Building a superpotential for the exponential well in two dimensions, one function at a time

In the continuum in two dimensions, H = −∇² + V(r) (ħ = 1, mass ½), with V(r) = −400e^(−r). Bound the lowest level E with m = 0 and with |m| = 2 by factorizing H. Errors are relative to the binding energy.

Bounds are rounded outwards (lower ones down, upper ones up). Errors come from the printed numbers, unless stated otherwise.

For m = 0 and any φ(r), let A = d/dr − 1/(2r) + φ. On reduced radial functions H = A†A + L, where L = V + φ′ + φ/r − φ², so E ≥ inf L (Barta), as A†A ≥ 0. If the solution of Au = 0 has a finite norm and energy, it gives the upper bound ⟨L⟩. Maximizing inf L is a convex problem. Of 27 candidate terms, each step adds the one that does best and can be rounded and proved in interval arithmetic, with near ties going to the shorter formula. A few of the others, picked by rank, are compared with it, using unrounded and uncertified optima. The tables give each step's bounds, L at a few radii, and the time to round and prove the lower bound. Errors are measured from the middle of the node count's interval.

1. Alone, r e^(−2r) leaves an error of 0.88%. Using r/√(0.04 + r²) instead would make it 2.2 times as large, and using r e^(−4r²) instead would make it 4.8 times as large. With φ = 42.7r e^(−2r), L = −400e^(−r) + 85.4e^(−2r) − 85.4r e^(−2r) − 1823.29r²e^(−4r) ≥ −314.8, tightest at r ≈ 0 and 0.23.
2. Adding r/√(0.04 + r²) removes 58% of the error. That gain would be 61% as large with r e^(−400r²), 51% with a constant and under 1% with 1/r. With φ = 67r e^(−2r) − 4.7r/√(0.04 + r²), L = −9.4/√(0.04 + r²) − 22.09r²/(0.04 + r²) + 4.7r²/(0.04 + r²)^(3/2) − 400e^(−r) + 134e^(−2r) − 134r e^(−2r) + 629.8r²e^(−2r)/√(0.04 + r²) − 4489r²e^(−4r) ≥ −313.2, tightest at r ≈ 0.037 and 0.26.
3. Adding r e^(−4r²) removes 33% of the error. That gain would be 62% as large with r/√(0.01 + r²), 21% with e^(−2r) and under 1% with 1/r. With φ = 84r e^(−2r) − 6r/√(0.04 + r²) − 7.9r e^(−4r²), φ′ = 84(1 − 2r)e^(−2r) − 30/(1 + 25r²)^(3/2) + 7.9(8r² − 1)e^(−4r²) and L ≥ −312.83, tightest at r ≈ 0.099 and 0.24.
4. Adding r/√(0.25 + r²) removes 95% of the error. That gain would be 99% as large with r e^(−5r). With φ = 63r e^(−2r) − 2.61r/√(0.04 + r²) − 17.1r e^(−4r²) + 5.551r/√(0.25 + r²), φ′ = 63(1 − 2r)e^(−2r) − 13.05/(1 + 25r²)^(3/2) + 17.1(8r² − 1)e^(−4r²) + 11.102/(1 + 4r²)^(3/2) and L ≥ −312.103, tightest at r ≈ 0.096, 0.24 and 0.47.
5. Adding r e^(−10r) removes 41% of the error. That gain would be 77% as large with r/√(0.0025 + r²). With φ = 36r e^(−2r) − 0.82r/√(0.04 + r²) − 10.5625r e^(−4r²) + 8.478r/√(0.25 + r²) + 5.664r e^(−10r), φ′ = (36 − 72r)e^(−2r) − 4.1/(1 + 25r²)^(3/2) + 10.5625(8r² − 1)e^(−4r²) + 16.956/(1 + 4r²)^(3/2) + 5.664(1 − 10r)e^(−10r) and L ≥ −312.087, tightest at r ≈ 0, 0.12, 0.27 and 0.39.

A validated node count gives −312.063928 < E < −312.063927.
step | lower | error | upper | error | L(0.01) | L(0.073) | L(0.15) | L(0.27) | L(0.5) | time
1 | −314.8 | 0.88% | u ∉ L² | – | −313.3 | −310.7 | −313.0 | −314.2 | −288.6 | 10 ms
2 | −313.2 | 0.36% | u ∉ L² | – | −313.0 | −312.9 | −312.1 | −313.1 | −291.3 | 40 ms
3 | −312.83 | 0.25% | u ∉ L² | – | −308.83 | −312.61 | −312.63 | −312.69 | −295.4 | 60 ms
4 | −312.103 | 0.013% | −312.06380 | 0.000041% | −311.945 | −312.077 | −312.072 | −312.088 | −312.072 | 0.1 s
5 | −312.087 | 0.0074% | −312.063828 | 0.000032% | −311.986 | −312.050 | −312.080 | −312.086 | −311.867 | 0.2 s

Refitting without one term multiplies the final unrounded error by 1.8 (r e^(−2r)), 1.3 (r/√(0.04 + r²)), 2.0 (r e^(−4r²)), 4.0 (r/√(0.25 + r²)) and 1.7 (r e^(−10r)). At step 3 the dual optimum (uncertified), the lowest-energy distribution that these terms can't rule out, puts probabilities 0.51 and 0.49 at r ≈ 0.0940 and 0.247. Its ⟨r⟩ ≈ 0.169 and ⟨V⟩ ≈ −339 compare with the true 0.169 and −339.

For |m| = 2, L = V + φ′ + 5φ/r − φ².

1. Alone, r e^(−r) leaves an error of 3.0%. Using r/(0.25 + r²) instead would make it 1.1 times as large, and using r/√(0.04 + r²) instead would make it 1.2 times as large. With φ = 29.125r e^(−r), L = −225.25e^(−r) − 29.125r e^(−r) − 848.265625r²e^(−2r) ≥ −225.3, tightest at r ≈ 0 and 0.62.
2. Adding r/√(0.25 + r²) removes 92% of the error. That gain would be 99% as large with e^(−10r). With φ = 51r e^(−r) − 10.44r/√(0.25 + r²), L = −62.64/√(0.25 + r²) − 108.9936r²/(0.25 + r²) + 10.44r²/(0.25 + r²)^(3/2) − 94e^(−r) − 51r e^(−r) + 1064.88r²e^(−r)/√(0.25 + r²) − 2601r²e^(−2r) ≥ −219.32, tightest at r ≈ 0 and 0.40.
3. Adding r e^(−4r²) removes 47% of the error. That gain would be 98% as large with r/√(1 + r²). With φ = 56r e^(−r) − 12.2r/√(0.25 + r²) − 0.93r e^(−4r²), φ′ = 56(1 − r)e^(−r) − 24.4/(1 + 4r²)^(3/2) + 0.93(8r² − 1)e^(−4r²) and L ≥ −219.06, tightest at r ≈ 0.24 and 0.50.

A validated node count gives −218.766 < E < −218.765.
step | lower | error | upper | error | L(0.1) | L(0.27) | L(0.39) | L(0.53) | L(0.8) | time
1 | −225.3 | 3.0% | u ∉ L² | – | −213.4 | −214.0 | −219.3 | −224.2 | −221.3 | 10 ms
2 | −219.32 | 0.25% | u ∉ L² | – | −218.32 | −219.17 | −219.31 | −218.78 | −208.87 | 50 ms
3 | −219.06 | 0.13% | u ∉ L² | – | −217.59 | −219.02 | −218.91 | −219.03 | −211.85 | 70 ms

At step 3 the dual optimum (uncertified), the lowest-energy distribution that these terms can't rule out, puts probabilities 0.40 and 0.60 at r ≈ 0.25 and 0.50. Its ⟨r⟩ ≈ 0.400 and ⟨V⟩ ≈ −270 compare with the true 0.399 and −271.